One electron on the bare nuclei of C₂H₆S (SMILES CSC)

The 9 nuclei of C₂H₆S are fixed by this idealized Z-matrix, in bohr and degrees:
C1
S2 C1 3.4
C3 S2 3.4 C1 99
H4 C1 2.05 S2 110 C3 −60
H5 C1 2.05 S2 109 C3 180
H6 C1 2.05 S2 110 C3 60
H7 C3 2.05 S2 110 C1 60
H8 C3 2.05 S2 110 C1 −60
H9 C3 2.05 S2 109 C1 180
One nonrelativistic electron in ℝ³ has H = −½Δ − Σ Zᵢ/rᵢ in atomic units. We enclose the deepest levels of this ion, C₂H₆S³³⁺.

Bounds are rounded outwards (lower ones down, upper ones up). Percentages come from the printed numbers.

Near a nucleus Z, the other 8 attract by Φ + U₁ + U₂ + …, where the multipole Uₗ has the angular mean square (Mₗrˡ)²/(2l+1), so M₁ is the field. Its 1s level should be near e = −Z²/2 − Φ. Distances are shown rounded, but all sums use them unrounded.
S2: Φ = 2×6/3.4 + 4×1/4.53 + 2×1/4.51 ≈ 4.856, so e ≈ −132.856. The fields, 0.52 from C1, 0.52 from C3, 0.049 from H5, 0.049 from H9 and 4 more, combine to M₁ = 0.846; M₂ = 0.183 and M₃ = 0.075.

Cutting space into disjoint balls and their exterior, with Neumann conditions, lowers every level. For a nucleus alone in a ball of radius d, the slopes of hydrogen's regular s and p solutions at Zd give floors, in units of Z²: S (d = 1) has its first two levels above −0.501×256 and −0.126×256; C (d = 0.8) has no level under −0.509×36; H (d = 0.6) has no level under −2.557. In S2's ball the others attract by at most Σ Z/(distance − 1) ≈ 2×6/2.4 + 4×1/3.53 + 2×1/3.51, which rounds up to 6.8. The exterior's potential is harmonic, so it is lowest on some ball's surface. For each ball, here are that attraction, the floors under its first two levels, and the floor under the potential on its surface.
ball | others | first | second | surface
C1, C3 | 10.6 | −29.0 | – | −18.1
S2 | 6.8 | −135.1 | −39.1 | −22.8
H4 (the worst H) | 10.8 | −13.4 | – | −12.5
So at most one level lies under ρ = −39.1, set by S2's second level, and the ground energy is at least −135.1, against −578 for the united atom. The balls tried give no ρ a full hartree above the 1s levels of C, so those aren't enclosed.

With that count, Temple's lower bound lies about σ²/(−39.1 − e) under the energy of a trial function with variance σ². A plain 1s has σ² ≈ M₁²/Z² + 9M₂²/2Z⁴ + 45M₃²/Z⁶. The factor 1 + Σ Uₗ(1/(lZ²) + r/((l+1)Z)), over l ≤ L, cancels those multipoles and gains about 9M₁²/4Z⁴ + 15M₂²/2Z⁶ + 525M₃²/8Z⁸.
S2: σ² ≈ 0.846²/256 + 0.183²/14564 + 0.075²/372827 ≈ 0.0028, and with every remainder bounded it is at most 0.0028, costing 0.0028/93.8 = 3.0×10⁻⁵. Polarizing gains 2.5×10⁻⁵ + 1.5×10⁻⁸ + 8.6×10⁻¹¹, and leaves σ² ≤ 2.4×10⁻⁶, 2.1×10⁻⁸, 4.4×10⁻⁹ for L = 1, 2, 3.

Temple's and Ritz's bounds take 90 ms of interval arithmetic. The table has the level's enclosure without polarization, its widths before rounding as L grows, and the best enclosure.
level | near | L=0 | widths at L=1, 2, 3 | best | width/Φ
1 | S2 | [−132.856130, −132.856099] | 3×10⁻⁸, 2×10⁻¹⁰, 5×10⁻¹¹ | [−132.856123921, −132.856123920] | 2×10⁻⁸%

To more digits S2's e is in [−132.8560994, −132.8560993], so level 1 lies between 2.45×10⁻⁵ and 2.47×10⁻⁵ below it. The balls' −135.1 was 1.7% too low.